Choosing moments to bound the energy of the cyclononatetraenyl cation in the Hubbard model

The neutral parent is C₉H₉, with the SMILES [CH]1C=CC=CC=CC=C1. Its nine carbons, numbered in that order, have one π orbital each, and the nine bonds are 1–2–…–9 and 1–9. The Hamiltonian is H = −t Σ hᵢⱼ + U Σ nᵢ↑nᵢ↓, where hᵢⱼ = Σσ (c†ᵢσ cⱼσ + h.c.) hops along a bond. Here t = 1 and U = 4, so energies are in units of t.

E₀ is the lowest energy of this finite lattice model with eight π electrons. Which of 10 families of constraints raise a lower bound on it most?

Bounds are rounded outwards (lower ones down, upper ones up). Unless stated otherwise, gaps and percentages come from the printed numbers.

The Hückel levels are −2, −1.532 (twice), −0.347 (twice), 1 (twice) and 1.879 (twice), so eight free electrons leave an open shell, with two in the two orbitals at −0.347, at a total of −10.82. With the interaction, the best determinant found, which breaks spin symmetry with |n↑ − n↓| up to 0.77, gives E₀ ≤ −5.035, and a Lanczos vector of spin 1 over 15,876 determinants gives E₀ ≤ −6.181. Their difference, 1.146, serves as the correlation energy.

A ground state makes the matrix ⟨A†B⟩ positive semidefinite for A, B in any list of operators, and has ⟨A†(Σnᵢ − 8)⟩ = 0, so the least ⟨H⟩ under these conditions is a lower bound. The first list has 1, cᵢσ, nᵢ, nᵢ↑nᵢ↓, cᵢ↑cᵢ↓, the spins Sᵢ and their adjoints. Averaging over spin rotations and the 18 permutations of the atoms that preserve H leaves 26 unknown moments, and the bound is −10.823, which up to rounding is no better than dropping the interaction. No state has the optimal moments found. They make atom 1 empty, single and double with probabilities p₀ = 0.111, p₁ = 0.889 and p₂ = 0.000, for which Cauchy–Schwarz limits √(⟨h₁₂⟩² + ⟨h₁₉⟩²) to √(8p₁)(√p₀ + √p₂) = 0.89, yet they have √(1.202² + 1.202²) = 1.70.

At atom 1 the equations of motion are
  [c₁↑, H] = −c₂↑ − c₉↑ + 4n₁↓c₁↑,
  [n₁↓c₁↑, H] = 4n₁↓c₁↑ − (n₁↓c₂↑ − S⁻₁c₂↓ + c†₂↓c₁↑c₁↓) − (n₁↓c₉↑ − S⁻₁c₉↓ + c†₉↓c₁↑c₁↓).
They suggest some of these 10 candidates, each taken together with adjoints, spin-rotated images and i ↔ j:
- Hubbard operators: nᵢ↓cᵢ↑ on the 9 atoms
- bond hops: c†ᵢσ cⱼσ′ on the 9 bonds
- bond pairs: cᵢσ cⱼσ′ on the 9 bonds
- spin-dressed electrons: Sᶻᵢcⱼ↑ + S⁻ᵢcⱼ↓ on the 9 bonds
- pair-dressed holes: c†ⱼ↓cᵢ↑cᵢ↓ on the 9 bonds
- exchange operators: Sᵢ·Sⱼ on the 9 bonds
- spin twists: Sᵢ×Sⱼ on the 9 bonds
- distant spin dressings: Sᶻᵢcₖ↑ + S⁻ᵢcₖ↓ on the 9 pairs i, k two bonds apart
- distant hops: c†ᵢσ cₖσ′ on the 9 pairs i, k two bonds apart
- three-site density matrices: ρ ⪰ 0 on the 9 connected triples

Each round tries every candidate left. The table gives the share of the remaining gap that it closes, and the best is kept. A row ends when its family is kept. Nothing tried in round 6 reaches 2%, so we stop there. Figures for sets whose bounds aren't printed use unrounded values.

candidate | round 1 | round 2 | round 3 | round 4 | round 5 | round 6
Hubbard operators | 73%
bond hops | 67% | 0.1% | 4% | 0% | 0% | 0.1%
bond pairs | 31% | 0% | 0% | 1% | 0.3% | <0.1%
spin-dressed electrons | 0% | 44%
pair-dressed holes | 38% | 0.4% | 3% | 5% | 8%
exchange operators | 0% | 0% | 0% | 0% | 0% | 0%
spin twists | 0% | 0% | 3% | 0% | 0% | 0%
distant spin dressings | 0% | 24% | 18% | 6%
distant hops | 0% | 0% | 2% | 0% | 0% | 0%
three-site density matrices | 73% | 38% | 27%

round | added | moments | largest block | seconds for the kept set | E₀ ≥ | gap/correlation energy
1 | Hubbard operators | 34 | 10 | 0.08 | −7.438 | 110%
2 | spin-dressed electrons | 60 | 19 | 0.1 | −6.882 | 61%
3 | three-site density matrices | 95 | 19 | 0.2 | −6.696 | 45%
4 | distant spin dressings | 132 | 28 | 0.3 | −6.664 | 42%
5 | pair-dressed holes | 174 | 37 | 0.5 | −6.625 | 39%

The spin-dressed electrons work together with the Hubbard operators: they raise the bound by under 0.001 in round 1, but by 0.556 in round 2. Once the Hubbard operators are in, the gain from three-site density matrices falls from 3.379 to 0.483. Leaving one family out of the final set multiplies its gap by 1.41 (Hubbard operators), 1.38 (spin-dressed electrons), 1.26 (three-site density matrices), 1.11 (distant spin dressings) and 1.09 (pair-dressed holes).

Here are some uncertified moments of the optima found, beside the symmetry-averaged trial state's. Spin correlations are left out where the energy needn't fix them yet.

moment | round 1 | round 2 | round 5 | trial state
⟨n₁↑n₁↓⟩ | 0.057 | 0.065 | 0.071 | 0.078
⟨h₁₂⟩ | 1.053 | 1.023 | 1.021 | 0.998
⟨S₁·S₂⟩ | – | −0.332 | −0.274 | −0.230

The mean occupations per one-electron orbital, each rounded on its own, are:

level | round 1 | round 2 | round 5 | trial state
−2.000 | 1.870 | 1.839 | 1.839 | 1.839
−1.532 | 1.788 | 1.801 | 1.816 | 1.798
−0.347 | 1.058 | 1.025 | 1.019 | 0.973
1.000 | 0.201 | 0.145 | 0.090 | 0.160
1.879 | 0.019 | 0.110 | 0.155 | 0.149

With the multipliers checked in interval arithmetic, the families kept give −6.625 ≤ E₀ ≤ −6.181. For other values of U, here is the bracket with the first list and Hubbard operators, and the share of it that one more family closes.

U | 1 | 2 | 8 | 16
E₀ ≤ | −9.284 | −8.005 | −4.414 | −3.261
E₀ ≥ | −9.667 | −8.743 | −6.071 | −5.045
bond hops | 0% | 0% | 0% | 0%
bond pairs | 0% | 0% | 0% | 0%
spin-dressed electrons | 55% | 50% | 45% | 49%
pair-dressed holes | 0.4% | 0.5% | 1% | 1%
exchange operators | 0% | 0% | 0% | 0%
spin twists | 0% | 0% | 0% | 0%
distant spin dressings | 41% | 31% | 27% | 29%
distant hops | 0% | 0% | 0% | 0%
three-site density matrices | 19% | 25% | 59% | 78%